Replacing the long-range repulsion in a C₁₂H₈ hydrocarbon with three squares by a short-range lower bound

The molecule is C₁₂H₈, with the SMILES C=CC=C1C=C2C3=CC(=C)C3=C12. Its 12 carbons, numbered in that order, have one π orbital each, and the 14 bonds are 1–2–…–10, 11–12, 4–12, 6–12, 7–11 and 9–11. The Hamiltonian is H = −Σ tᵢⱼhᵢⱼ + U Σ nᵢ↑nᵢ↓ + Σ Vᵢⱼ(nᵢ − 1)(nⱼ − 1), where hᵢⱼ = Σσ (c†ᵢσ cⱼσ + h.c.) hops along a bond. The hopping tᵢⱼ is 2.6 eV on 1–2, 3–4, 5–6, 7–8, 9–10 and 11–12, and 2.2 eV on the other bonds, with U = 11.26 eV. The geometry is idealized as flat, with bonds of 1.4 Å, regular rings, radial bonds from the rings and 120° angles in the chains; 1–2–3–4 and 2–3–4–12 are trans. The last sum has each pair of atoms once. At r Å apart, Vᵢⱼ is Ohno's form U/√(1 + (Ur/14.4)²) rounded to 0.01 eV, which at the shortest distances gives 7.59 eV at 1.40 Å, 6.11 eV at 1.98 Å and 5.25 eV at 2.425 Å.

E₀ is the lowest energy of this finite Pariser–Parr–Pople model with 12 π electrons. How much of the repulsion can a short-range model keep, while staying below it as an operator?

Bounds are rounded outwards (lower ones down, upper ones up), and the uniform repulsion W is rounded down. Errors come from the printed numbers.

Up to one-body terms the repulsion is ½Σᵢⱼ Vᵢⱼnᵢnⱼ, with Vᵢᵢ = U. Some of its rows are:
atom 1: 11.26, 7.59, 5.25, 3.67, 3.08, 2.50, 2.07, 1.75, 1.84, 1.67, 2.23, 2.79
atom 2: 7.59, 11.26, 7.59, 5.25, 4.30, 3.24, 2.54, 2.07, 2.15, 1.88, 2.70, 3.60
atom 3: 5.25, 7.59, 11.26, 7.59, 4.99, 3.98, 3.09, 2.46, 2.65, 2.28, 3.49, 4.99
atom 4: 3.67, 5.25, 7.59, 11.26, 7.59, 6.11, 4.26, 3.12, 3.28, 2.65, 4.68, 7.59
atom 5: 3.08, 4.30, 4.99, 7.59, 11.26, 7.59, 4.68, 3.28, 3.12, 2.46, 4.26, 6.11
atom 6: 2.50, 3.24, 3.98, 6.11, 7.59, 11.26, 7.59, 4.68, 4.26, 3.09, 6.11, 7.59

Put xᵢ = nᵢ − 1, so that Σxᵢ = 0; all eigenvalues below are on such neutral vectors. If V − W is positive semidefinite on them, dropping ½x·(V − W)x can only lower the energy. This is Onsager's argument, and it leaves the repulsion W and a one-body potential. The simpler model's ground state, tried in the full H, also gives an upper bound. A uniform on-site W can be as large as V's least eigenvalue, 1.535 eV, whose charge pattern is (0.01, −0.06, 0.14, −0.34, 0.25, −0.38, 0.37, −0.22, 0.30, −0.08, −0.42, 0.43). With W = 1.53 eV, the dropped term's mean in H's numerical ground state is spread over V's eigenvectors as follows.

eigenvalue v | ⟨x²⟩ along it | ½(v − 1.53)⟨x²⟩
1.535 | 0.7218 | 0.002
2.101 | 0.5768 | 0.165
2.470 | 0.5725 | 0.269
2.799 | 0.5724 | 0.363
3.558 | 0.5131 | 0.520
4.027 | 0.5347 | 0.668
5.997 | 0.2572 | 0.574
6.494 | 0.2106 | 0.523
8.279 | 0.1849 | 0.624
14.444 | 0.1249 | 0.806
22.217 | 0.0616 | 0.637

A small semidefinite program then chooses, for each of three ranges, a W that is positive semidefinite on neutral vectors and makes that mean nearly least, and V − W ⪰ 0 is checked exactly after rounding. The longest-ranged W is not shown. The table has each entry where some W isn't 0.

atom or pair | V | W on-site | W up to one bond
1 | 11.26 | 6.07 | 6.35
2 | 11.26 | 0.14 | 3.93
3 | 11.26 | 3.71 | 3.83
4 | 11.26 | 0.14 | 4.17
5 | 11.26 | 3.24 | 4.66
6 | 11.26 | 0.74 | 2.73
7 | 11.26 | 1.06 | 3.99
8 | 11.26 | 3.31 | 4.68
9 | 11.26 | 0.14 | 2.97
10 | 11.26 | 5.34 | 5.92
11 | 11.26 | 1.50 | 3.63
12 | 11.26 | 1.95 | 3.07
1–2 | 7.59 | 0 | 1.80
2–3 | 7.59 | 0 | 0.76
3–4 | 7.59 | 0 | 1.24
4–5 | 7.59 | 0 | 1.37
4–12 | 7.59 | 0 | 1.08
5–6 | 7.59 | 0 | 0.73
6–7 | 7.59 | 0 | 1.02
6–12 | 7.59 | 0 | 0.16
7–8 | 7.59 | 0 | 1.41
7–11 | 7.59 | 0 | 0.79
8–9 | 7.59 | 0 | 0.67
9–10 | 7.59 | 0 | 1.20
9–11 | 7.59 | 0 | 0.72
11–12 | 7.59 | 0 | 0.87

Each interacting model's energy is certified by Barta's inequality in Lieb's cone of spin-reflection-positive states, in about 9.0 s. The best determinant found, which breaks spin symmetry with |n↑ − n↓| up to 0.32, gives −25.182 eV, which is 2.017 eV above the last row's upper bound. Errors are measured from that bound, as shares of this correlation energy.

W | largest eigenvalue of V − W | dropped term's mean in H's state | Σ⟨nᵢ↑nᵢ↓⟩ in the simpler model | E₀ ≥ | E₀ ≤ | lower bound's error
none (Hartree) | 22.22 | 8.464 | 3.00 | −37.710 | −24.723 | 521%
uniform on-site | 20.69 | 5.151 | 2.69 | −33.359 | −25.834 | 305%
on-site | 20.01 | 3.753 | 2.50 | −31.670 | −26.176 | 222%
up to one bond | 15.85 | 1.896 | 2.37 | −29.344 | −26.874 | 106%
up to two bonds | 9.16 | 0.755 | 2.24 | −27.999 | −27.148 | 40%
all of V | 0.00 | 0.000 | 2.17 | −27.200 | −27.199 | –

Cutting V off in the fluctuations x, while keeping the one-body potential, isn't safe. Taking U alone or U and the bonds' Vᵢⱼ as W leaves least eigenvalues of −9.73 and −10.63 eV in V − W, and gives energies of about −16.064 and −48.313 eV, the first of which is above E₀.